A particle in a convex quadrilateral

The vertices are A(0, 0), B(1, 0), C(6, 1) and D(2, 2). Bound the lowest eigenvalue λ of the continuum −∇² with hard walls.

Bounds are rounded outwards (lower ones down, upper ones up), and mean energies are rounded up. Gaps and errors come from the printed bounds.

Each side has a linear function d that vanishes on it, and a point's distance from it is d/|∇d|.

side | function | length | value at (2, 1) | length/distance
AB | d₁ = y | 1 | 1 | 1
BC | d₂ = 5y + 1 − x | √26 | 4 | 13/2
CD | d₃ = 10 − x − 4y | √17 | 4 | 17/4
DA | d₄ = x − y | 2√2 | 1 | 4

The area is S = 5.5, the perimeter P = 13.051, and the last column adds up to Q = 15.750. As 5d₂ + 4d₃ + 9d₄ = 45, the inradius is R ≤ 45/(5√26 + 4√17 + 9√2) ≤ 0.8225. With j = 2.4048255… the first zero of J₀, the classical inequalities for convex regions give:

name | inequality | bound
Hersch | λ ≥ (π/2R)² | 3.647
Makai | λ ≥ (πP/4S)² | 3.473
Faber–Krahn | λ ≥ πj²/S | 3.303
Pólya–Szegő | λ ≤ j²Q/2S | 8.281
Pólya | λ ≤ (πP/2S)² | 13.90

Next, |∇ψ|² = (1/5)(∂xψ − 2∂yψ)² + (1/5)(2∂xψ + ∂yψ)². The longest chords in these directions are (9/11)×(1, −2) (between D and (31/11, 4/11)) and (5/3)×(2, 1) (between A and (10/3, 5/3)). On a chord t×v, the squared derivative along v costs at least π²/t², so λ ≥ π²(121/405 + 9/125) ≥ 3.659.

Barta's bound is the infimum of −∇²φ/φ for a positive φ. With φ = d₂ d₃^0.7 d₄^0.6 that ratio is

3.57/d₃² + 0.48/d₄² + 26.6/(d₂d₃) + 7.2/(d₂d₄) − 2.52/(d₃d₄).

Exact Bernstein coefficients on 26 triangles show it to be at least 3.35. At (2.3, 1.1), where d = (1.1, 4.2, 3.3, 1.2), it is 3.373. This bound is below Hersch's.

Crouzeix–Raviart elements prove λ₂ ≥ 9.43, so Temple's bound is mean − variance/(9.43 − mean). The trial states are d₁d₂d₃d₄ times a polynomial. The mean energy and variance below belong to the polynomial that is best for Temple, and Rayleigh's upper bound has its own.

degree | terms | mean | variance | Temple | Rayleigh | gap/Rayleigh | time
0 | 1 | 7.187 | 44.3 | no bound | 7.187 | – | 7 ms
1 | 3 | 6.247 | 20.1 | no bound | 6.202 | – | 8 ms
2 | 6 | 6.305 | 10.475 | 2.953 | 5.984 | 51% | 10 ms
4 | 15 | 6.211 | 4.157 | 4.919 | 5.699 | 14% | 20 ms
6 | 28 | 6.1944 | 2.4024 | 5.451 | 5.666 | 3.8% | 30 ms
8 | 45 | 6.138 | 1.859 | 5.573 | 5.66293 | 1.6% | 50 ms

Lehmann–Goerisch with 466 quintic finite-element functions gives 5.662085 ≤ λ ≤ 5.662099. Measured from the latter, Temple's error at degree 8 is about 110 times Rayleigh's. At B, with 168.7°, ψ grows as r^1.07, but these polynomials as r².